The bottom of a frustrated band on an infinite decorated chain of four sites per cell

The operator cᵢ† puts a particle on site i. H is the sum of h over all shifts of the site numbers by multiples of 4. Enclose the lowest one-particle energy E₀ for
  (a) h = (c₁†c₂ − 2c₁†c₄ + c₂†c₃ − 2c₂†c₅ − 2c₂†c₇ − 2c₄†c₅ − c₄†c₆ − 2c₄†c₈ + h.c.) − c₁†c₁ − c₂†c₂ − c₃†c₃
  (b) h = (−2c₁†c₂ + c₁†c₄ + c₂†c₃ − 2c₂†c₅ + c₂†c₇ − 2c₄†c₅ − 2c₄†c₆ + c₄†c₈ + h.c.) − c₃†c₃ + 2c₄†c₄
  (c) h = (−c₁†c₂ − c₁†c₄ − c₂†c₃ + 2c₂†c₅ − c₂†c₇ − c₄†c₅ − c₄†c₆ + 2c₄†c₈ + h.c.)
  (d) h = (−c₁†c₂ + c₁†c₄ + c₂†c₃ + c₂†c₅ − c₂†c₇ − c₄†c₅ − 2c₄†c₆ − 2c₄†c₈ + h.c.) + c₂†c₂ + c₃†c₃

Bounds are rounded outwards (lower ones down, upper ones up). Percentages come from the rounded numbers as printed.

(a) For amplitudes that gain a phase z = exp(ik) per cell, H becomes
  [−1, 1 − 2z⁻¹, 0, −2 − 2z⁻¹]
  [1 − 2z, −1, 1 − 2z, −z⁻¹]
  [0, 1 − 2z⁻¹, −1, 0]
  [−2 − 2z, −z, 0, −2z − 2z⁻¹]
Making every hopping negative can only lower E₀, as replacing ψ by |ψ| shows. The least ratio Hψ/ψ of any positive ψ is then a lower bound (Barta). With all hoppings negative and z = 1, (6, 5, 3, 7) goes to (−49, −39, −18, −57), so E₀ ≥ −49/6 ≥ −8.17.

With the true signs, and x = cos k in [−1, 1], the leading minors of H + 7.1 are
  6.1
  4x + 32.21 ≥ 28.21, least at x = −1
  48.8x + 165.981 ≥ 117.181, least at x = −1
  −324.8x² − 631.524x + 956.7751 ≥ 0.4511, least at x = 1
The last is never negative and the others are positive, so by Sylvester's criterion E₀ ≥ −7.1. But det(H + 7) = −320x² − 592x + 880 is −32 at x = 1, so a level lies below −7.

Hence −7.1 ≤ E₀ ≤ −7, a gap of 1.6% of the upper bound's depth below the spectrum's mean (at −3/4). Numerically (uncertified) E₀ ≈ −7.0987, so the upper bound has 99% of the slack.

(b) Now H(z) is
  [0, −2 − 2z⁻¹, 0, 1 − 2z⁻¹]
  [−2 − 2z, 0, 1 + z, −2z⁻¹]
  [0, 1 + z⁻¹, −1, 0]
  [1 − 2z, −2z, 0, 2 + z + z⁻¹]
With all hoppings negative and z = 1, (5, 5, 2, 4) goes to (−32, −32, −12, −25), so E₀ ≥ −32/5 = −6.4.

With the true signs, the leading minors of H + 5.1 are
  5.1
  −8x + 18.01 ≥ 10.01, least at x = 1
  −43x + 63.641 ≥ 20.641, least at x = 1
  −28.4x² − 125.178x + 175.2611 ≥ 21.6831, least at x = 1
So E₀ ≥ −5.1. But det(H + 5) = −28x² − 128x + 140 is −16 at x = 1, so a level lies below −5.

Hence −5.1 ≤ E₀ ≤ −5, a gap of 1.9% of the upper bound's depth below the spectrum's mean (at 1/4). Numerically E₀ ≈ −5.0436, so the lower bound has 56% of the slack.

(c) Now H(z) is
  [0, −1 + 2z⁻¹, 0, −1 − z⁻¹]
  [−1 + 2z, 0, −1 − z, −z⁻¹]
  [0, −1 − z⁻¹, 0, 0]
  [−1 − z, −z, 0, 2z + 2z⁻¹]
With all hoppings negative and z = 1, (2, 2, 1, 3) goes to (−12, −11, −4, −18), so E₀ ≥ −6.

With the true signs, the leading minors of H + 4.5 are
  4.5
  4x + 15.25 ≥ 11.25, least at x = −1
  9x + 59.625 ≥ 50.625, least at x = −1
  76x² + 255.5x + 184.5625 ≥ 5.0625, least at x = −1
So E₀ ≥ −4.5. But det(H + 4.4) = 74.4x² + 234.336x + 158.8096 is −1.1264 at x = −1, so a level lies below −4.4.

Hence −4.5 ≤ E₀ ≤ −4.4, a gap of 2.3% of the upper bound's depth below the spectrum's mean (at 0). Numerically E₀ ≈ −4.4196, so the lower bound has 80% of the slack.

(d) Now H(z) is
  [0, −1 + z⁻¹, 0, 1 − z⁻¹]
  [−1 + z, 1, 1 − z, −2z⁻¹]
  [0, 1 − z⁻¹, 1, 0]
  [1 − z, −2z, 0, −2z − 2z⁻¹]
With all hoppings negative and z = 1, (2, 2, 1, 4) goes to (−12, −12, −3, −24), so E₀ ≥ −6.

With the true signs, the leading minors of H + 4.8 are
  4.8
  2x + 25.84 ≥ 23.84, least at x = −1
  21.2x + 140.272 ≥ 119.072, least at x = −1
  −127.2x² − 353.648x + 498.6656 ≥ 17.8176, least at x = 1
So E₀ ≥ −4.8. But det(H + 4.7) = −124.8x² − 327.272x + 451.8041 is −0.2679 at x = 1, so a level lies below −4.7.

Hence −4.8 ≤ E₀ ≤ −4.7, a gap of 1.9% of the upper bound's depth below the spectrum's mean (at 1/2). Numerically E₀ ≈ −4.7016, so the lower bound has 98% of the slack.